Confining the equilibrium size of ¹A₁ in two electrons on six charges 1/4 (pentagonal pyramid)

Two electrons move in the continuum around fixed point charges: X(1) is the apex of a pentagonal pyramid with every edge R, and X(2), X(3), X(4), X(5) and X(6) go round its base. In atomic units Ĥ = h₁ + h₂ + 1/r₁₂ + C/R, with h = −∇²/2 − (1/4)/r_X(1) − (1/4)/r_X(2) − (1/4)/r_X(3) − (1/4)/r_X(4) − (1/4)/r_X(5) − (1/4)/r_X(6). Here C/R is the centres' exact repulsion, so C is 10·(1/16)/1 + 5·(1/16)/1.618 ≈ 0.818. The point group is C5v, with X(1) at (0, 0, 0.44)R and X(2) at (0.85, 0, −0.09)R and the others placed by symmetry. E(R) is the lowest level in ¹A₁ (totally symmetric). Where is its minimum, with the shape held fixed?

Bounds are rounded outwards (lower ones down, upper ones up), C is rounded down in the bound for small R, and each chord's constant term comes from its rounded slope. Gaps and the percentage come from the printed numbers, and the gaps are rounded up.

At each size, h is replaced by certified lower bounds on its levels, and 1/r₁₂ by the smaller (Q r₁₂ Q)⁻¹ on a set Q of orbital pairs. That is Bazley's lower bound on E, and it also gives a ρ below the next level. A normalized ψ of K correlated Gaussians gives the upper bound λ, with residual r = (Ĥ − λ)ψ. For a shift c that makes Ĥ + c positive, (Ĥ − E)(Ĥ − ρ)/(Ĥ + c) ≥ 0. This weighted form of Temple's inequality puts E within the gap μ(ρ + c)/(ρ − λ) of λ, for a certified μ ≥ ⟨r|(Ĥ + c)⁻¹|r⟩, rounded up far enough to cover the rounding of λ. An uncertified scan with a small basis locates the well and guides the choice of sizes. At R = 2.11, where ρ = −0.176 and c = 1.033:

K | λ | weighted gap
8 | −0.2877 | 0.00159·0.857/0.1117 ≤ 0.0122
16 | −0.28823 | 0.000192·0.857/0.11223 ≤ 0.00147
32 | −0.288293 | 2.48×10⁻⁵·0.857/0.112293 ≤ 0.000190
64 | −0.2883017 | 2.77×10⁻⁶·0.857/0.1123017 ≤ 0.0000212
128 | −0.28830260 | 3.47×10⁻⁷·0.857/0.11230260 ≤ 0.00000265

The well's lowest upper bound is U = −0.28830260, at R = 2.11. Other sizes, each with its own c, can do with fewer Gaussians where they lie well above that:

R | Bazley | ρ | K | λ | weighted gap | best lower bound L | seconds
0.6 | 0.1884 | 0.417 | 8 | 0.2039 | 0.00198·2.334/0.2131 ≤ 0.0217 | 0.1884 | 27
1.3 | −0.2518 | −0.087 | 16 | −0.24082 | 0.000200·1.354/0.15382 ≤ 0.00177 | −0.24259 | 31
1.9 | −0.2933 | −0.165 | 32 | −0.286500 | 2.23×10⁻⁵·1.075/0.121500 ≤ 0.000198 | −0.286698 | 31
2.065 | −0.2940 | −0.173 | 128 | −0.28822540 | 4.02×10⁻⁷·0.871/0.11522540 ≤ 0.00000304 | −0.28822844 | 140
2.1 | −0.2938 | −0.175 | 128 | −0.28829780 | 3.58×10⁻⁷·0.856/0.11329780 ≤ 0.00000271 | −0.28830051 | 140
2.11 | −0.2939 | −0.176 | 128 | −0.28830260 | 3.47×10⁻⁷·0.857/0.11230260 ≤ 0.00000265 | −0.28830525 | 160
2.124 | −0.2939 | −0.176 | 128 | −0.28829800 | 3.67×10⁻⁷·0.839/0.11229800 ≤ 0.00000275 | −0.28830075 | 150
2.16 | −0.2937 | −0.178 | 128 | −0.28822820 | 3.22×10⁻⁷·0.844/0.11022820 ≤ 0.00000247 | −0.28823067 | 140
2.35 | −0.2912 | −0.182 | 64 | −0.2867004 | 3.34×10⁻⁶·0.79/0.1047004 ≤ 0.0000253 | −0.2867257 | 59
3.5 | −0.2623 | −0.193 | 8 | −0.25986 | 0.00119·0.574/0.06686 ≤ 0.01022 | −0.2623 | 22
7.5 | −0.1799 | −0.157 | 8 | −0.17905 | 0.000939·0.284/0.02205 ≤ 0.01210 | −0.1799 | 17
16 | −0.1143 | −0.112 | 8 | −0.11355 | 0.000617·0.259/0.00155 ≤ 0.10310 | −0.1143 | 39

Scaling lengths by R turns R²Ĥ into a kinetic energy plus R times a fixed potential, so R²E is concave and lies above its chords. Between sizes a and b, R²(E − U) is therefore at least its own chord less |U|(R − a)(b − R). Give each size with L > U the reach w = R√((L − U)/|U|), rounded down. By Cauchy–Schwarz, E stays above U between two sizes whose reaches add up to more than the step between them:

R | L − U | w | w + next w, against the step
0.6 | 0.47670260 | 0.771 | 1.288 > 0.7
1.3 | 0.04571260 | 0.517 | 0.658 > 0.6
1.9 | 0.00160460 | 0.141 | 0.1741 > 0.165
2.065 | 0.00007416 | 0.0331 | 0.03875 > 0.035
2.1 | 0.00000209 | 0.00565 | —
2.11 | −0.00000265 | no reach | —
2.124 | 0.00000185 | 0.00538 | 0.03948 > 0.036
2.16 | 0.00007193 | 0.0341 | 0.2071 > 0.19
2.35 | 0.00157690 | 0.173 | 1.223 > 1.15
3.5 | 0.02600260 | 1.05 | 5.64 > 4
7.5 | 0.10840260 | 4.59 | 16.99 > 8.5
16 | 0.17400260 | 12.4 | —

For small R, uniting the centres and dropping the electrons' repulsion (1s², charge 3/2) gives E ≥ −2.25 + 0.8181/R, which is at least −0.21 up to R = 0.4. Its reach there is 0.208, and 0.979 > 0.2 joins it to R = 0.6. For large R, the lowest level of h is above −0.1140 at R = 16 and never falls on stretching (Lieb and Simon), so from there on E ≥ −0.2280 > U. Over all R, then, E is lowest between R = 2.1 and 2.124 (±0.57%). The chords there, rounded down to R²E ≥ 1.28189119 − 1.21585545R and 1.28902067 − 1.21923435R, keep E above −0.2883054 and −0.2883066, so that minimum is in [−0.2883066, −0.28830260]. Bazley's bounds alone first exceed U at R = 1.3 and 3.5, going outwards.